Slowest relaxation of exchange of single quanta between equally spaced levels

N particles react by
A + C ⇌ 2B, k = 2 forward, 4 back
A + D ⇌ B + C, k = 2 forward, 4 back
A + E ⇌ B + D, k = 2 forward, 8 back
B + D ⇌ 2C, k = 2 forward, 2 back
B + E ⇌ C + D, k = 3 forward, 6 back
C + E ⇌ 2D, k = 2 forward, 4 back
at rates k·nn′/N, or k·n(n − 1)/N for like reactants. Bound the master equation's least nonzero decay rate Δ, over all compositions, as N → ∞.

All bounds are rounded outwards (lower ones down, upper ones up). The percentage width comes from the printed bounds.

Write dp/dt = −Hp/N. Detailed balance holds at A:B:C:D:E = 2:1:1:1:2, so H is similar to a sum of positive terms hᵢⱼ, one for each pair of particles. It conserves n(B) + 2n(C) + 3n(D) + 4n(E). Two particles: H = [[2,−8], [−2,8]] on AC,BB; H = [[2,−4], [−2,4]] on AD,BC; H = [[2,−8,0], [−2,10,−4], [0,−2,4]] on AE,BD,CC; H = [[3,−6], [−3,6]] on BE,CD; H = [[2,−8], [−2,8]] on CE,DD; and H = 0 on any other pair. So a pair term has norm at most 12.473.

Upper bounds. The fractions obey a′ = −2ac − 2ad − 2ae + 4b² + 4bc + 8bd, b′ = 4ac + 2ad + 2ae − 8b² − 4bc − 10bd − 3be + 2c² + 6cd, c′ = −2ac + 2ad + 4b² − 4bc + 4bd + 3be − 4c² − 6cd − 2ce + 4d², d′ = −2ad + 2ae + 4bc − 10bd + 3be + 2c² − 6cd + 4ce − 8d², e′ = −2ae + 8bd − 3be + 6cd − 2ce + 4d². Near an equilibrium, linear observables are eigenfunctions up to an error of order 1/√N, so each nonzero eigenvalue x of the linearized dynamics is at least Δ. Among the species present, its matrix is minus the Jacobian. For absent species it is instead minus the rate matrix of one such particle in that background, which counts as lost when a reaction leaves two of them. A search for equilibria with low x gave these examples. By composition A:B:C:D:E,
1:0:0:0:0 has [[0,0,0,0,0], [0,0,0,0,0], [0,0,2,0,0], [0,0,0,2,0], [0,0,0,0,2]], x²(x − 2)³ = 0, so Δ ≤ 2.
0:0:0:0:1 has [[2,0,0,0,0], [0,3,0,0,0], [0,0,2,0,0], [0,0,0,0,0], [0,0,0,0,0]], x²(x − 2)²(x − 3) = 0, so Δ ≤ 2.
1296:108:18:3:1 has [[44,−960,2160,1728,2592], [−80,1833,−4842,−1620,−2268], [30,−807,3188,−2940,−288], [4,−45,−490,3828,−2988], [2,−21,−16,−996,2952]]/1426, so Δ ≤ 1.340.
2:1:1:1:2 has [[8,−20,0,−4,4], [−10,36,−14,0,−1], [0,−14,26,−10,−1], [−2,0,−10,36,−11], [4,−2,−2,−22,9]]/7, x²(49x³ − 805x² + 4140x − 6480) = 0, so Δ ≤ 2.973.
1:1:2:4:16 has [[44,−48,−2,−6,2], [−48,112,−32,−4,1], [−4,−64,78,−26,1], [−24,−16,−52,88,−13], [32,16,8,−52,9]]/24, x²(288x³ − 3972x² + 16951x − 21879) = 0, so Δ ≤ 2.434.

Lower bounds. H² sums products of pair terms that coincide (≥ 0), share one particle (T) or are disjoint (R ≥ 0). If T + tR ≥ κH for n particles and some fixed t, averaging over the n-subsets of N particles gives T + tR(n − 3)/(N − 3) ≥ κH(N − 2)/(n − 2). For large N the left side is at most H², so Δ ≥ κ/(n − 2). For n = 3, κ is the least generalized eigenvalue away from the zero mode. On the classes of connected states on which H acts, leaving out repeated spectra:
AAC,ABB: H = [[4,−8], [−4,8]], T = [[8,−16], [−8,16]], κ = 2
AAD,ABC,BBB: H = [[4,−4,0], [−4,6,−24], [0,−2,24]], T = [[8,−16,96], [−16,56,−480], [8,−40,384]], κ² − 18κ + 24 = 0, κ = 9 − √57
AAE,ABD,ACC,BBC: H = [[4,−8,0,0], [−4,12,−4,−8], [0,−2,8,−8], [0,−2,−4,16]], T = [[8,−32,0,64], [−16,64,8,−144], [0,4,40,−96], [8,−36,−48,176]], 3κ³ − 46κ² + 124κ + 8 = 0, κ = −0.06304
ABE,ACD,BBD,BCC: H = [[5,−6,−16,0], [−3,10,−8,−8], [−2,−2,28,−4], [0,−2,−4,12]], T = [[28,−4,−288,80], [−2,64,−144,−96], [−36,−36,520,−88], [10,−24,−88,104]], 19κ³ − 552κ² + 3950κ − 4844 = 0, κ = 1.540
ACE,ADD,BBE,BCD,CCC: H = [[6,−8,−8,−8,0], [−2,12,0,−4,0], [−2,0,14,−6,0], [−2,−4,−6,20,−12], [0,0,0,−2,12]], T = [[24,−32,−32,−32,0], [−8,72,40,−88,48], [−8,40,114,−134,72], [−8,−88,−134,290,−216], [0,8,12,−36,96]], (κ − 4)(37κ³ − 977κ² + 7018κ − 14592) = 0, κ = 3.801
ADE,BCE,BDD,CCD: H = [[4,−4,−16,0], [−2,9,−8,−12], [−2,−2,28,−4], [0,−3,−4,16]], T = [[24,4,−288,80], [2,70,−136,−160], [−36,−34,520,−96], [10,−40,−96,176]], 19κ³ − 586κ² + 4554κ − 4492 = 0, κ = 1.150
AEE,BDE,CCE,CDD: H = [[4,−8,0,0], [−4,13,−4,−12], [0,−2,8,−8], [0,−3,−4,20]], T = [[8,−40,0,96], [−20,94,20,−256], [0,10,40,−120], [12,−64,−60,280]], 4κ³ − 73κ² + 183κ + 110 = 0, κ = −0.4990
BEE,CDE,DDD: H = [[6,−6,0], [−6,8,−24], [0,−2,24]], T = [[18,−30,144], [−30,74,−528], [12,−44,384]], κ² − 19κ + 36 = 0, κ = (19 − √217)/2
That proves nothing.
For n = 4, t = 1, κ is the least generalized eigenvalue away from the zero mode. On the worst classes of connected states on which H acts, leaving out repeated spectra:
AAAE,AABD,AACC,ABBC,BBBB: H = [[6,−8,0,0,0], [−6,14,−4,−8,0], [0,−2,12,−8,0], [0,−4,−8,18,−48], [0,0,0,−2,48]], T + R = [[24,−64,0,64,0], [−48,136,16,−176,384], [0,8,112,−144,384], [24,−88,−144,368,−2688], [0,8,16,−112,1920]], κ⁴ − 63κ³ + 1008κ² − 4560κ + 1536 = 0, κ = 0.3657
the 8 states connected to AAEE: κ = 0.9858
ADEE,BCEE,BDDE,CCDE,CDDD: H = [[6,−4,−16,0,0], [−2,14,−8,−12,0], [−4,−4,31,−4,−18], [0,−6,−4,20,−24], [0,0,−3,−4,42]], T + R = [[56,8,−368,80,288], [4,190,−200,−268,432], [−92,−100,772,−28,−1056], [20,−134,−28,412,−1176], [12,36,−176,−196,1512]], 100κ⁴ − 7691κ³ + 186577κ² − 1567895κ + 2620644 = 0, κ = 2.194
AEEE,BDEE,CCEE,CDDE,DDDD: H = [[6,−8,0,0,0], [−6,16,−4,−12,0], [0,−2,12,−8,0], [0,−6,−8,22,−48], [0,0,0,−2,48]], T + R = [[24,−80,0,96,0], [−60,206,40,−316,576], [0,20,112,−168,384], [36,−158,−168,508,−2880], [0,12,16,−120,1920]], 11κ⁴ − 733κ³ + 12836κ² − 58112κ − 7168 = 0, κ = −0.1201
That proves nothing.

Lower bounds on Δ as n grows. Knabe's version uses only the n-particle gap ε and the pair term's norm, and the other columns are κ/(n − 2):
n | largest matrix | gap ε of H ≥ | Knabe (ε − 12.473)/(n − 2) | t = 0 | t = 1 | t = 100 | seconds
3 | 5 | 4.708 | none | fails (≈ −0.50) | fails (≈ −0.50) | fails (≈ −0.50) | 0.03
4 | 8 | 5.794 | none | fails (≈ −0.12) | fails (≈ −0.060) | 0.0898 | 0.06
5 | 12 | 6.869 | none | 0.126 | 0.209 | 0.358 | 0.1
7 | 24 | 9.089 | none | 0.449 | 0.536 | 0.625 | 0.2
10 | 55 | 12.65 | 0.0221 | 0.703 | 0.750 | 0.796 | 0.5
15 | 150 | 19.09 | 0.509 | 0.897 | 0.935 | 0.963 | 2

So 0.963 ≤ Δ ≤ 1.340, a width of 28% of the upper bound. A worst state (uncertified) at n = 15, t = 100 has mean composition 90:4:1:1:4%, against 91:8:1:<1:<1% for the best equilibrium above.